CH₃ torsion in 1,1-dichloroethane: the A–E splitting

The CH₃ group of 1,1-dichloroethane (SMILES CC(Cl)Cl) turns about its C–C bond. In cm⁻¹, on 2π-periodic functions,

H = −5.31 d²/dφ² + V, V = 1611(1 − cos 3φ)/2 + 12(1 − cos 6φ)/2.

V was fitted to MP2/def2-TZVP energies along a relaxed scan, and F = 5.31 comes from the reduced moment of inertia; the rounded numbers define H.

H mixes the waves exp(imφ) only within a class of m modulo 3. Let E_A and E_E be the lowest levels for m ≡ 0 and m ≡ 1, and bound δ = E_E − E_A. All claims are about this model, not about experiment.

Bounds, including derived ones, are rounded outwards (lower ones down, upper ones up). Widths, ratios and the difference of two Ritz values come from the printed numbers.

With c = cos 3φ, V = 817.5 − 805.5c − 12c² ≥ 0. The positive function exp(bc) has local energy Hψ/ψ = V + 47.79(bc − b²(1 − c²)). At b = 2.8 that is 442.8264 − 671.688c + 362.6736c², least at c = 0.926, so by Barta's inequality both levels are at least 131.82.

In plane waves the diagonal is 5.31m² + 811.5, and m is coupled to m ± 3 by −402.75 and to m ± 6 by −3. For E_E keep the 7 waves m = −8, −5, −2, 1, 4, 7, 10, whose diagonal entries are 1151.34, 944.25, 832.74, 816.81, 896.46, 1071.69, 1342.5. The lowest eigenvector of this block is about (0.138, 0.342, 0.539, 0.580, 0.429, 0.220, 0.075), and gives E_E ≤ 141.4.

Since V ≥ 0 and E_E ≤ 141.4, on the omitted waves H − E_E is at least the diagonal matrix 5.31m² − 141.4, which is 501.11 at m = −11, 755.99 at m = 13, 899.36 at m = −14 and 1217.96 at m = 16, and larger beyond. Eliminating them (a Schur complement) therefore takes at most Σₘ H_am H_mb/(5.31m² − 141.4) from the block, as a matrix in a and b. The corners lose 402.75²/501.11 + 3²/899.36 = 323.71 at m = −8 and 402.75²/755.99 + 3²/1217.96 = 214.57 at m = 10; the off-diagonal entries beside them lose 2.41 and 1.60, and the diagonal loses 0.0180 at m = −5 and 0.0119 at m = 7. With 129.6 subtracted from its diagonal, the lowered block has the positive pivots 698.0, 579.5, 420.8, 297.7, 214.1, 168.9, 2.9. So E_E ≥ 129.6.

Keeping more waves of least |m| in each class gives (fewer than 3 do not bound δ, and are left out):

waves | E_A | E_E | δ | width/final δ | time
3 | ≤ 263.9 | ≤ 268.4 | no bound | – | 3 ms
5 | [13, 162] | [−185, 164] | [−347, 151] | 2.1×10⁹ | 20 ms
7 | [132.74, 140.53] | [129.6, 141.4] | [−11, 9] | 8.6×10⁷ | 30 ms
9 | [137.30, 137.71] | [137.17, 137.82] | [−0.6, 0.6] | 5200000 | 50 ms
11 | [137.477, 137.493] | [137.473, 137.499] | [−0.020, 0.022] | 180000 | 60 ms
13 | [137.48257, 137.48292] | [137.48248, 137.48315] | [−0.0005, 0.0006] | 4700 | 100 ms
15 | [137.4826651, 137.4826704] | [137.482663, 137.482676] | [−0.8×10⁻⁵, 1.1×10⁻⁵] | 82 | 100 ms
17 | [137.482666247, 137.482666303] | [137.48266646, 137.48266661] | [1.5×10⁻⁷, 3.7×10⁻⁷] | 0.95 | 200 ms
19 | [137.48266625702, 137.48266625744] | [137.4826664894, 137.4826664906] | [2.319×10⁻⁷, 2.336×10⁻⁷] | 0.0073 | 200 ms
21 | [137.4826662570839, 137.4826662570862] | [137.4826664896037, 137.4826664896105] | [2.325175×10⁻⁷, 2.325266×10⁻⁷] | 3.9×10⁻⁵ | 300 ms

With 3 waves the omitted floor, 191.16 at |m| = 6, is not above the rounded upper bound 263.9, so E_A has no Schur bound. Barta's bound misses E_A by 5.7, or 2.5×10⁷ times δ, and the Schur bound overtakes it with 7 waves. The two levels' brackets separate with 17 waves. The difference of two Ritz values is no bound: with 15 waves it is 5.6×10⁻⁶. For 1,1-dichloroethane the splitting is 6.9706 to 6.9710 kHz, 4.38×10⁻⁸ of the free rotor's value 5.31 cm⁻¹.

Changing one thing at a time:

change | waves | E_A | δ | lower end/2.325175×10⁻⁷
CD₃ (F = 2.71) | 29 | [98.899, 98.900] | [1.764×10⁻¹¹, 1.765×10⁻¹¹] | 7.59×10⁻⁵
CT₃ (F = 1.84) | 35 | [81.738, 81.739] | [1.501×10⁻¹⁴, 1.502×10⁻¹⁴] | 6.46×10⁻⁸
cos 6φ term dropped | 21 | [135.67, 135.68] | [2.52370×10⁻⁷, 2.52375×10⁻⁷] | 1.09
coefficient 1611 lowered to 1400 | 21 | [128.18, 128.19] | [1.003×10⁻⁶, 1.004×10⁻⁶] | 4.31
coefficient 1611 raised to 1900 | 23 | [149.29, 149.30] | [3.598×10⁻⁸, 3.599×10⁻⁸] | 0.155

Without the term in cos 6φ H is Mathieu's operator with q = 1611/47.79 ≈ 33.7100. The deep-well formula 286.74·√(2/π)·q^(3/4)·exp(−4√q) gives 2.625×10⁻⁷, which is 1.04 times the certified 2.52370×10⁻⁷.

Gaps and ratios use the printed bounds unless stated. Intermediate decimals and uncertified values are each rounded from full precision. The final splitting is the row with 21 waves.